Freezing one spin at a time: a lower bound for a C₁₃H₁₃ cation with one hexagon in the Hubbard model

The neutral parent is C₁₃H₁₃, with the SMILES [CH2]c1cccc(C=C)c1C=CC=C. Its 13 carbons, numbered in that order, have one π orbital each, and the 13 bonds are 1–2–…–8, 9–10–11–12–13, 2–9 and 6–9. The Hamiltonian is H = −t Σ hᵢⱼ + U Σ nᵢ↑nᵢ↓, where hᵢⱼ = Σσ (c†ᵢσ cⱼσ + h.c.) hops along a bond. Here t = 1 and U = 1, so energies are in units of t.

We bound E₀, the lowest energy of this finite lattice model with 12 π electrons, from below using only 13×13 matrices.

Bounds are rounded outwards (lower ones down, upper ones up), unless marked “about”. Gaps and percentages come from the printed numbers.

The Hückel levels are ±2.316, ±1.670, ±1.533, ±1.230, ±0.873, ±0.471 and 0, so 12 free electrons close a shell below a gap of 0.471. Minimizing the one-body part and the interaction separately gives about −16.19. From above, the best determinant found gives −13.382 and a matrix-product state of bond dimension 200 gives E₀ ≤ −13.625, a correlation energy of 0.243.

Every multiplet has a state with six electrons of each spin. Write H = H↑ + H↓, where H↑ has the up spins' one-body terms and half of the interaction. The down electrons don't move in H↑ (a Falicov–Kimball model), so its minimum is found by freezing them on six atoms, raising those by 0.5, and filling the lowest six levels. H↓ has the same minimum. There are 1,716 patterns, and all were bounded in interval arithmetic in 0.2 s. These are the lowest eight and the highest two. A bond is cut if just one of its ends holds a frozen electron.

frozen on | equivalent patterns | bonds cut | moving electrons there | energy ≥
{1, 3, 5, 9, 11, 13} | 1 | 11 | 1.93 | −6.9883
{1, 3, 5, 7, 11, 13} | 1 | 10 | 1.95 | −6.9727
{1, 3, 7, 9, 11, 13} | 1 | 11 | 1.96 | −6.9695
{1, 3, 5, 7, 9, 13} | 1 | 11 | 1.97 | −6.9660
{1, 5, 7, 9, 11, 13} | 1 | 11 | 1.97 | −6.9657
{1, 3, 8, 9, 11, 13} | 1 | 10 | 2.00 | −6.9586
{1, 3, 5, 8, 11, 13} | 1 | 9 | 2.00 | −6.9574
{1, 3, 5, 7, 9, 11} | 1 | 12 | 2.01 | −6.9571
{2, 4, 5, 6, 7, 8} | 1 | 5 | 2.60 | −6.6999
{2, 3, 4, 6, 7, 8} | 1 | 5 | 2.59 | −6.6991

With {1, 3, 5, 9, 11, 13} frozen, the filled levels are −2.111, −1.467, −1.395, −1.009, −0.713 and −0.293, and the next is 0.500. Before rounding, the filled levels add up to the table's first energy, so E₀ ≥ 2×(−6.9883) = −13.9766. That closes 86% of the distance from −16.19 to the upper bound and leaves 145% of the correlation energy.

Nothing yet makes the frozen and the moving electrons share one density, as the two spins do at Sᶻ = 0 in any multiplet. Adding Σ wᵢ(nᵢ↑ − nᵢ↓) to H↑ and subtracting it from H↓ leaves H unchanged, and keeps the halves mirror images. A moving electron now pays wᵢ and a frozen one −wᵢ. The table gives densities per spin and atom for the pattern above, each rounded on its own, and tuned values of w, with w₁ = 0.

atom | frozen | moving | trial state | w
1 | 1 | 0.21 | 0.34 | 0
2 | 0 | 0.58 | 0.48 | 0.1
3 | 1 | 0.34 | 0.46 | 0.08
4 | 0 | 0.61 | 0.49 | 0.09
5 | 1 | 0.36 | 0.45 | 0.07
6 | 0 | 0.59 | 0.49 | 0.1
7 | 0 | 0.49 | 0.50 | 0.09
8 | 0 | 0.56 | 0.49 | 0.08
9 | 1 | 0.37 | 0.45 | 0.08
10 | 0 | 0.62 | 0.48 | 0.09
11 | 1 | 0.35 | 0.44 | 0.06
12 | 0 | 0.60 | 0.49 | 0.09
13 | 1 | 0.31 | 0.45 | 0.06

lowest patterns now | bonds cut | filled levels' sum ≥ | Σw over the pattern | energy ≥
{1, 3, 6, 8, 10, 12} | 11 | −6.4248 | 0.44 | −6.8648
{3, 5, 7, 9, 11, 13} | 12 | −6.4236 | 0.44 | −6.8636
{2, 3, 5, 7, 10, 12} | 11 | −6.3436 | 0.52 | −6.8636
{1, 3, 5, 7, 10, 12} | 11 | −6.4434 | 0.42 | −6.8634
{1, 3, 5, 7, 9, 12} | 12 | −6.4528 | 0.41 | −6.8628
{3, 5, 7, 9, 10, 12} | 11 | −6.3624 | 0.5 | −6.8624

So E₀ ≥ 2×(−6.8648) = −13.7296, and the gap shrinks by 70%, to 43% of the correlation energy. For other U and electron numbers N the same steps give:

U | N | a lowest pattern at w = 0 | bonds cut | E₀ ≥ | with tuned w | E₀ ≤ (determinant)
−4 | 12 | {2, 4, 6, 8, 10, 12} | 13 | −32.636 | −32.346 | −30.036
0.5 | 12 | {1, 3, 5, 9, 11, 13} | 11 | −15.011 | −14.877 | −14.782
2 | 12 | {1, 3, 5, 9, 11, 13} | 11 | −12.273 | −11.901 | −10.634
4 | 12 | {1, 3, 5, 7, 11, 13} | 10 | −9.912 | −9.431 | −6.915
8 | 12 | {1, 3, 5, 7, 11, 13} | 10 | −7.484 | −6.986 | −4.249
16 | 12 | {1, 3, 5, 8, 11, 13} | 9 | −5.695 | −5.263 | −2.986
1 | 10 | {1, 3, 8, 11, 13} | 7 | −13.891 | −13.560 | −13.268
1 | 14 | {2, 4, 6, 7, 8, 10, 12} | 11 | −12.977 | −12.730 | −12.382